An interlayer exciton in a magnetic field

The carriers' planes are d = 1 apart, so v = 1/√(r² + 1). In excitonic units the relative motion in the continuum plane has H = −½∇² + V, with V = −v + 0.0003125r² for equal masses and zero pseudomomentum in a field B = 0.05. Enclose E, the lowest level with angular momentum m = 1.

Bounds are rounded outwards (lower ones down, upper ones up), and coefficients so as to lower each tangent and raise the parabola. Gaps and percentages come from the printed numbers.

On radial functions, with measure r dr, H = −½(d²/dr² + (1/r)d/dr) + 0.5/r² + V. Near 0, v ≈ 1 − 0.5r², and far out v ≈ 1/r − 0.5/r³. Since V ≥ −1/r, the Coulomb level with no nodes, n = 3/2, gives E ≥ −1²/(2·1.5²) = −2/9. V is convex in 1/r, so it lies above its tangent at r = 2.7, −0.0351 − 0.837/r. Hence E ≥ −0.0351 − 0.837²/(2·1.5²) ≥ −0.1908. V is concave in r², so it lies below the parabola −0.3487 + 0.006965r² that touches at r = 4.1. Its frequency is ω = √0.01393, so E ≤ −0.3487 + 2ω ≤ −0.1126.

The positive function ψ = r (r + 1)^(0.66) exp(−0.68r) has
  Hψ/ψ = V − 0.2312 + 0.03/r + 1.4388/(r + 1) + 0.1122/(r + 1)².
Interval arithmetic shows that this exceeds −0.173 everywhere, so by Barta's theorem E does too.
Some values, each from the unrounded v:
r | r·v | V | tangent | parabola | Hψ/ψ
0.1 | 0.0995 | −0.995 | −8.41 | −0.349 | 0.474
0.4 | 0.371 | −0.928 | −2.13 | −0.348 | 3.32e-4
0.9 | 0.669 | −0.743 | −0.965 | −0.343 | −0.153
2 | 0.894 | −0.446 | −0.454 | −0.321 | −0.170
3 | 0.949 | −0.313 | −0.314 | −0.286 | −0.168
4 | 0.970 | −0.238 | −0.244 | −0.237 | −0.169
6 | 0.986 | −0.153 | −0.175 | −0.0980 | −0.172
9 | 0.994 | −0.0851 | −0.128 | 0.215 | −0.168
20 | 0.999 | 0.0751 | −0.0770 | 2.44 | −0.0859

Temple's E ≥ ⟨H⟩ − variance/(ρ − ⟨H⟩) needs a floor ρ under all but one level of m = 1. The tangent at r = 5.8, with n = 5/2, gives 0.0266 − 1.079²/(2·2.5²) ≥ −0.0666. That is used as ρ. The trial φ = r (1 + 0.73r)exp(−0.73r) has Hφ = r (1.0658 − 0.1945085r)exp(−0.73r) + Vφ, so ⟨H⟩ ≈ 0.13323 − 0.30698 + 0.00513 = −0.16862, the first term being kinetic, with variance 6.88e-5. Subtracting 6.88e-5/0.102 gives E ≥ −0.1693.

Lehmann's and Ritz's bounds from r (1 + αr)exp(−αr), with a geometric sequence of α chosen afresh in each row. The moments (uncertified) are Ritz's, and the variance is that of the mixture with the highest Temple bound. Gaps are relative to the last ⟨v⟩.
functions | first α | ratio | ⟨r⟩ | ⟨v⟩ | variance | lower | upper | gap/⟨v⟩ | seconds, given the α
1 | 0.73 | – | 3.70 | 0.307 | 6.9e-5 | −0.16930 | −0.16862 | 0.0022 | 0.009
2 | 0.63 | 1.3 | 3.70 | 0.308 | 1.9e-5 | −0.16888 | −0.16869 | 6.2e-4 | 0.01
3 | 0.63 | 1.2 | 3.70 | 0.308 | 1.8e-5 | −0.16887 | −0.16869 | 5.8e-4 | 0.01
5 | 0.7 | 1.3 | 3.70 | 0.308 | 4.6e-7 | −0.1687168 | −0.1687127 | 1.3e-5 | 0.02
8 | 0.6 | 1.2 | 3.70 | 0.308 | 1.1e-8 | −0.16871438 | −0.16871426 | 3.9e-7 | 0.1

So −0.16871438 ≤ E ≤ −0.16871426. Half of the variance comes from r < 1.3 with one function, and from r < 0.41 with 8. Relative to ⟨v⟩, the earlier lower bounds fall short of the best upper one by 17% (Coulomb), 7.2% (tangent) and 1.4% (Barta).

Varying B:
B | tangent | parabola | lower | upper
0.0175 | −0.1928 | −0.1175 | −0.17341 | −0.17340
0.035 | −0.192 | −0.1154 | −0.17140 | −0.17139
0.05 | −0.1908 | −0.1126 | −0.16872 | −0.16871
0.07 | −0.1888 | −0.1076 | −0.16391 | −0.16390
0.14 | −0.1763 | −0.0812 | −0.13851 | −0.13850